Temple's bound by hand for the lowest Pᵉ level of charges −2, −1, +4 with masses 3, 2, 12

Particles 1, 2 and 3 have charges −2, −1, +4 and masses 3, 2, 12, and move in continuous space. With ħ = 1,
H = p₁²/6 + p₂²/4 + p₃²/24 − 8/r₁ − 4/r₂ + 2/r₁₂,
where r₁ and r₂ are measured from particle 3 and p₃ = −p₁ − p₂.
The Pᵉ sector has L = 1 and even parity. It has no s orbitals, so its continuum starts at E∞ = −19.2, the 2p energy of the pair (1, 3), whose reduced mass is 2.4. Enclose its lowest level E₁ with a single exponential, relative to the binding energy B = E∞ − E₁.

Bounds are rounded outwards (lower ones down, upper ones up). Gaps and the final percentages come from the printed numbers.

Removing the recoil. Particle 3's kinetic energy and a share of particle 1's attraction form a hydrogenic problem, with no s wave in this sector, so p₃²/24 − 1.6/r₁ ≥ −12 × 1.6²/8. That leaves an atom with a fixed centre:
H ≥ H′ = p₁²/6 + p₂²/4 − 6.4/r₁ − 4/r₂ + 2/r₁₂ − 3.84

The next level. Removing the positive term 2/r₁₂ lowers the first levels to −23.2 (2p2p), −20.97777… (2p3p), −20.2 (2p4p) and −19.84 (2p5p). On 2p2p, 2p3p and 2p4p, r₁₂ has the matrix D ≈ [0.684743, −0.207778, −0.0851365; −0.207778, 1.58994, −0.462260; −0.0851365, −0.462260, 2.89066], and by Cauchy–Schwarz 1/r₁₂ is at least the operator that is D⁻¹ on them and 0 elsewhere (Bazley's projection). Adding 2D⁻¹ to their energies gives [−20.12262, 0.44941, 0.16250; 0.44941, −19.59289, 0.23470; 0.16250, 0.23470, −19.46580], with eigenvalues −20.3801, −19.6921 and −19.1091. 2p5p and the higher states stay put, so, rounding down, E₂ ≥ −19.84. With no level in between, (H − E₁)(H + 19.84) ≥ 0, which is Temple's E₁ ≥ ⟨H⟩ − σ²/(−19.84 − ⟨H⟩) for a state with ⟨H⟩ < −19.84 and variance σ².

An uncorrelated function. Take φ = A exp(−9.6r₁ − 1.4r₂), with wⱼ = xⱼ + iyⱼ, A = w₁z₂ − z₁w₂ and θᵢ the angle at particle i:
Hφ/φ ≈ −19.77167 − 71/(30r₂) + 2/r₁₂ − 1.12 cos θ₃.
Here ⟨1/r₂⟩ = 0.7, ⟨1/r₁₂⟩ ≈ 0.68630 and ⟨cos θ₃⟩ = 0, so ⟨H⟩ ≈ −19.77167 − 1.65667 + 1.37260 = −20.05574, which rounds up to −20.0557. Also ⟨1/r₁₂²⟩ ≈ 0.61896, ⟨1/r₂²⟩ = 49/75, ⟨1/(r₂r₁₂)⟩ ≈ 0.62516, ⟨cos² θ₃⟩ = 0.2 and ⟨cos θ₃/r₁₂⟩ ≈ 0.030156. The covariances of 1/r₂, 1/r₁₂ and cos θ₃ are
[0.16333, 0.14475, 0; 0.14475, 0.14795, 0.030156; 0, 0.030156, 0.20000].
Weighted by the coefficients in Hφ/φ, the diagonal gives 0.9148 + 0.5918 + 0.2509 and the cross terms −1.5054, so σ² ≈ 0.2521. Subtracting 0.2521/0.2157 gives −21.225 ≤ E₁ ≤ −20.0557.

A correlated function. Take φ = A exp(−9.6r₁ − 1.2r₂ − 0.2r₁₂):
Hφ/φ = −5891/300 − 2.6/r₂ + 7/(3r₁₂) − 0.64 cos θ₁ − 0.12 cos θ₂ − 0.96 cos θ₃.
Here ⟨1/r₂⟩ ≈ 0.69805, ⟨1/r₁₂⟩ ≈ 0.68829, ⟨cos θ₁⟩ ≈ 0.12256, ⟨cos θ₂⟩ ≈ 0.98048 and ⟨cos θ₃⟩ ≈ 0.020427, so ⟨H⟩ ≈ −19.63667 − 1.81493 + 1.60601 − 0.07844 − 0.11766 − 0.01961 = −20.0613, which rounds up to −20.061. The covariances of 1/r₂, 1/r₁₂, cos θ₁, cos θ₂ and cos θ₃ are
[0.16104, 0.14483, 0.030172, −0.010351, −2.1564e-4; 0.14483, 0.15007, −0.0012247, −0.0097974, 0.030172; 0.030172, −0.0012247, 0.19804, −0.0020411, −0.19259; −0.010351, −0.0097974, −0.0020411, 0.0017304, −0.0021564; −2.1564e-4, 0.030172, −0.19259, −0.0021564, 0.20034].
Weighted by the coefficients in Hφ/φ, the diagonal gives 1.08863 + 0.81705 + 0.08112 + 0.00002 + 0.18463 and the cross terms −2.02788, so σ² ≈ 0.1436. Subtracting 0.1436/0.221 gives −20.711 ≤ E₁ ≤ −20.061.

For scale, a separate calculation with 91 Hylleraas terms gives −20.1318 ≤ E₁ ≤ −20.1301, whose upper end gives B ≈ 0.930. These are several choices of exp(−αr₁ − βr₂ + γr₁₂), some tuned on a coarse grid:
choice | α, β, γ | E₁ ≤ | σ² | E₁ ≥ | gap/B
hydrogenic | 9.6, 24/7, 0 | −19.517 | 2.75 | none, as ⟨H⟩ > −19.84 | –
tuned for ⟨H⟩ at γ = 0 | 9.6, 1.8, 0 | −20.1108 | 0.3343 | −21.346 | 1.3
tuned for Temple at γ = 0 | 9.6, 1.4, 0 | −20.0557 | 0.2521 | −21.225 | 1.3
tuned for ⟨H⟩ | 9.6, 1.6, −0.25 | −20.119 | 0.225 | −20.926 | 0.87
tuned for Temple | 9.6, 1.2, −0.2 | −20.061 | 0.1436 | −20.711 | 0.70
exact cusps | 9.6, 24/7, 1.2 | −19.633 | 7.59 | none, as ⟨H⟩ > −19.84 | –

One more term, ψ = (1 + t f) A exp(−9.6r₁ − 1.2r₂ − 0.2r₁₂), with t chosen for the lower bound:
f | t | E₁ ≤ | σ² | E₁ ≥ | gap/B
r₁₂ | 0.027 | −20.055 | 0.139 | −20.702 | 0.70
The table leaves out f = r₁₂², r₁r₂ cos θ₃, (r₁ − r₂)², r₁r₂, r₁, r₂, r₂² and (r₁₂ − r₂), each of which removes under 3% of the lower bound's error. For f = r₁₂, in Lehmann's form, E₁ ≥ −19.84 + ‖(H + 19.84)ψ‖²/⟨ψ|H + 19.84|ψ⟩ ≈ −19.84 − (0.19262 + 0.33773t + 2.8253t²)/(0.22130 + 0.56910t + 0.015915t²), which at t = 0.027 is at least −20.702.

Measured from −20.1301, that function's upper bound is 8.1% of B higher and its lower bound 61% lower, against 330% without repulsion. Bazley's small matrix itself gives E₁ ≥ −20.381, which is 27% lower, and so beats every Temple bound from these one- and two-term functions.